Consistent marginals for the spin-(3/2, 1) Heisenberg dimerized J₁–J₂ chain

Each cell n ∈ ℤ has spins aₙ and bₙ of lengths 3/2 and 1 (ħ = 1), and

H = Σₙ [aₙ·bₙ + 0.25 bₙ·aₙ₊₁ + 0.75 (aₙ·aₙ₊₁ + bₙ·bₙ₊₁)].

Bound the ground-state energy per cell, e, by requiring a cluster's density matrix to look translation invariant.

Gaps and percentages come from the printed, rounded numbers, unless stated otherwise.

On the consecutive sites a₁, b₁, a₂, b₂, a₃ (written a₁…a₃), sharing each term equally among its copies gives

K = (1/2) (a₁·b₁ + a₂·b₂) + (1/8) (b₁·a₂ + b₂·a₃) + (3/8) (a₁·a₂ + a₂·a₃) + (3/4) b₁·b₂,

whose translates add up to H. The lowest sectors of K begin at −4.285 for total spin ½ (15 multiplets), −4.749304 for 3/2 (24) and −3.842 for 5/2 (24). So e ≥ −4.7494 (bounds are verified and rounded outwards). Averaged over translations, the true state has the same reduced density matrix (marginal) on a₁b₁a₂ and a₂b₂a₃, and minimizing ⟨K⟩ under that condition raises the bound to −4.6593. To see what matters, each row below requires one more operator to have the same mean on all its copies in the cluster. Each was picked for its gain and simplicity, from up to 13 tried at that step.

operator | copies' means in the previous optimal density matrix | e ≥ | part of the full gain so far | lost if only this row is dropped (from unrounded values)
aₙ·bₙ | −1.96, −1.79 | −4.7269 | 25% | 46%
bₙ·aₙ₊₁ | 1.42, 1.20 | −4.6702 | 88% | 72%
aₙ·aₙ₊₁ | −2.59, −2.89 | −4.6607 | 98% | 11%

The multipliers of these conditions add terms that cancel between translates. Rounded, they give the certificate

K′ = 0.2 a₁·b₁ + 0.8 a₂·b₂ + 0.6 b₁·a₂ − 0.35 b₂·a₃ + 0.4 a₁·a₂ + 0.35 a₂·a₃ + 0.75 b₁·b₂.

The lowest sectors of K′ begin at −4.66554 for total spin 3/2, −4.624 for 5/2 and −4.084 for 7/2. So e ≥ −4.6656. The last row's −4.6607 uses the multipliers before rounding, and the full −4.6593 uses all the conditions, in separate certificates.

Matrix-product states of bond dimension χ give e ≤ −4.088 (χ = 2), −4.311 (χ = 4), −4.370 (χ = 8), −4.391 (χ = 16) and −4.396 (χ = 32). The best product state found has −3.563, so the correlation energy is about 0.833. The table's three lower bounds impose no condition, equal means for the terms of H, and equal marginals. The gap from the third to −4.396 is given relative to the correlation energy.

best cluster tried of each length | states | no condition | terms of H | marginals | gap | time
a₁…b₂ | 144 | −5.194 | −5.194 | −5.194 | 96% | 0.3 s
a₁…a₃ | 576 | −4.7494 | −4.6607 | −4.6593 | 32% | 0.2 s
b₁…a₄ | 1728 | −4.577 | −4.560 | −4.559 | 20% | 0.5 s
b₁…b₄ | 5184 | −4.624 | −4.546 | −4.526 | 16% | 2 s

Hence −4.526 ≤ e ≤ −4.396. The lower bound comes from the marginals on b₁…b₄, by a separate certificate that is not printed. On b₁…b₄, operators outside H close 13% of the gap left at −4.546.

uncertified mean | optimum on 5 spins | on 7 | trial state
aₙ·bₙ | −1.849 | −1.985 | −1.986
bₙ·aₙ₊₁ | 1.375 | 1.418 | 1.346
aₙ·aₙ₊₁ | −2.773 | −2.666 | −2.532
bₙ·bₙ₊₁ | −1.433 | −1.194 | −1.131

The optimum has entropy 2.25 bits on a₁…a₃ but 2.94 on a₁b₁a₂, a drop that no translation-invariant state can have. On b₁…b₄ the drop is 0.83 bits.

With coefficient g on O = aₙ·aₙ₊₁ + bₙ·bₙ₊₁, equal marginals within b₁…a₄ and freshly optimized trial states with χ ≤ 16 give:

g | e ≥ | e ≤ | product state | gap | ⟨O⟩ at the optimum | in the trial state
0.375 | −3.203 | −3.125 | −2.344 | 10% | −3.196 | −2.933
0.75 | −4.559 | −4.391 | −3.563 | 20% | −3.874 | −3.654
1.125 | −6.057 | −5.808 | −4.781 | 24% | −4.089 | −3.874
1.5 | −7.612 | −7.282 | −6.000 | 26% | −4.195 | −3.974
2.25 | −10.804 | −10.301 | −8.438 | 27% | −4.305 | −4.064